Ising model on the 1/5-depleted square lattice: how to share the energy among clusters

The infinite 1/5-depleted square lattice consists of the integer points (x, y) with x + 2y not divisible by 5, with metric R² = x² + y². Each site has a spin σ = ±1, and H = Σ J σᵢσⱼ − Σ h σᵢ, counting each pair once, with couplings labelled by symmetry class.

class | R² | example | pairs per site
1 | 1 | (1,0) to (2,0) | 1
1′ | 1 | (0,1) to (1,1) | 1/2
2 | 2 | (1,0) to (0,1), ends share no class-1 neighbours | 1

Bound the ground-state energy per site, E₀, for (J₁, J₁′, J₂, h) = (8, 7, 3, 23), (5, 3, 1, 9) and (8, 3, 8, 21).

With spatial averages M = ⟨σ⟩ and C = ⟨σᵢσⱼ⟩, the energy per site is E = J₁C₁ + (1/2)J₁′C₁′ + J₂C₂ − hM. If a cluster's energy ε averages to E over its symmetry images, then E₀ ≥ min ε. Equal shares divide each coefficient by the number of such terms in the cluster. Optimized shares, from a linear program, move weight between terms that are congruent under the lattice's symmetries. Consistent marginals also allow differences of congruent products that are not in H, which average to zero too. Every bound is checked exactly on all states. The clusters need not be nested, and a site's letter also stands for its value.

sites | cluster | terms in M, C₁, C₁′, C₂ | states up to symmetry
4 | a (1,0), b (0,1), c (1,1), d (0,2) | 4, 2, 1, 2 | 10
8 | a (−1,−1), b (0,−1), c (1,−1), d (−1,0), e (1,0), f (−1,1), g (0,1), k (1,1) | 8, 4, 4, 4 | 70
12 | a (0,−2), b (−1,−1), c (0,−1), d (1,−1), e (−2,0), f (−1,0), g (1,0), k (2,0), l (−1,1), m (0,1), o (1,1), p (0,2) | 12, 8, 4, 8 | 1044

The 4-site cluster can be checked by hand. The table below lists its states up to symmetry, with their sums of the terms in M, C₁, C₁′, C₂, and their energies.
For (8, 7, 3, 23), equal shares for (M, C₁, C₁′, C₂) are (−23/4, 4, 7/2, 3/2), which gives ε₁ ≥ −15. Adding (5/4)(a + d) − (5/4)(b + c), which averages to 0, gives ε₁′ ≥ −25/2.
For (5, 3, 1, 9), equal shares are (−9/4, 5/2, 3/2, 1/2), which gives ε₂ ≥ −6. Adding (1/4)(a + d) − (1/4)(b + c), which averages to 0, gives ε₂′ ≥ −11/2.
For (8, 3, 8, 21), equal shares are (−21/4, 4, 3/2, 4), which gives ε₃ ≥ −29/2.

abcd | sums of its terms | 4ε₁ | 2ε₁′ | 4ε₂ | 2ε₂′ | 4ε₃
++++ | 4, 2, 1, 2 | −34 | −17 | −6 | −3 | −14
+++− | 2, 0, 1, 0 | −32 | −21 | −12 | −7 | −36
++−+ | 2, 0, −1, 0 | −60 | −25 | −24 | −11 | −48
++−− | 0, −2, −1, 2 | −34 | −17 | −22 | −11 | −6
+−+− | 0, 2, −1, −2 | 6 | 3 | 10 | 5 | −6
+−−+ | 0, −2, 1, −2 | −30 | −5 | −18 | −7 | −58
+−−− | −2, 0, 1, 0 | 60 | 35 | 24 | 13 | 48
−++− | 0, −2, 1, −2 | −30 | −25 | −18 | −11 | −58
−+−− | −2, 0, −1, 0 | 32 | 11 | 12 | 5 | 36
−−−− | −4, 2, 1, 2 | 150 | 75 | 66 | 33 | 154

For (8, 7, 3, 23), take σ = −1 only where 2x − y ≡ 1, 4, 8, 12 mod 15 (12-site cell). Its moments (M, C₁, C₁′, C₂) are (1/3, −1/3, −1/3, −1/3), so E₀ ≤ −25/2. The table gives a lowest state of each cluster under equal shares, and its lower bounds. Gaps, in brackets, are relative to the ordering energy (a uniformly random configuration’s energy minus this one’s), 25/2. Consistent marginals gain nothing over optimized shares on these clusters.

sites | lowest state | equal | optimized
4 | ++−+ | −15 (20%) | −25/2
8 | +++−−+++ | −29/2 (16%) | −25/2
12 | ++−++−−++−++ | −97/6 (29%) | −25/2

So E₀ = −25/2. On 4 sites equal shares pick ++−+, which, averaged over the cluster's symmetries, gives ⟨b⟩ = 0 but ⟨a⟩ = 1, although these are congruent.

For (5, 3, 1, 9), take σ = −1 only where x + y ≡ 0 mod 2 (8-site cell). Its moments are (0, −1, −1, 1), so E₀ ≤ −11/2. Gaps, in brackets, are relative to the ordering energy, 11/2. Consistent marginals gain nothing over optimized shares on these clusters. An entry “same” repeats the bound to its left.

sites | lowest state | equal | optimized
4 | ++−+ | −6 (9.1%) | −11/2
8 | +++−−+++ | −11/2 | same
12 | ++−++−−++−++ | −17/2 (55%) | −11/2

So E₀ = −11/2.

For (8, 3, 8, 21), take σ = −1 only where 2x − y ≡ 2, 3 mod 5 (4-site cell). Its moments are (0, −1, 1, −1), so E₀ ≤ −29/2. Gaps, in brackets, are relative to the ordering energy, 29/2. Consistent marginals gain nothing over optimized shares on these clusters.

sites | lowest state | equal | optimized
4 | +−−+ | −29/2 | same
8 | +++−−+++ | −37/2 (28%) | −29/2
12 | ++−+−++−+−++ | −15 (3.4%) | −29/2

So E₀ = −29/2. On 8 sites equal shares pick +++−−+++, which gives ⟨b⟩ = 0 but ⟨a⟩ = 1.

The linear programs for the two largest clusters took 0.06 s on 8 sites and 0.3 s on 12 sites.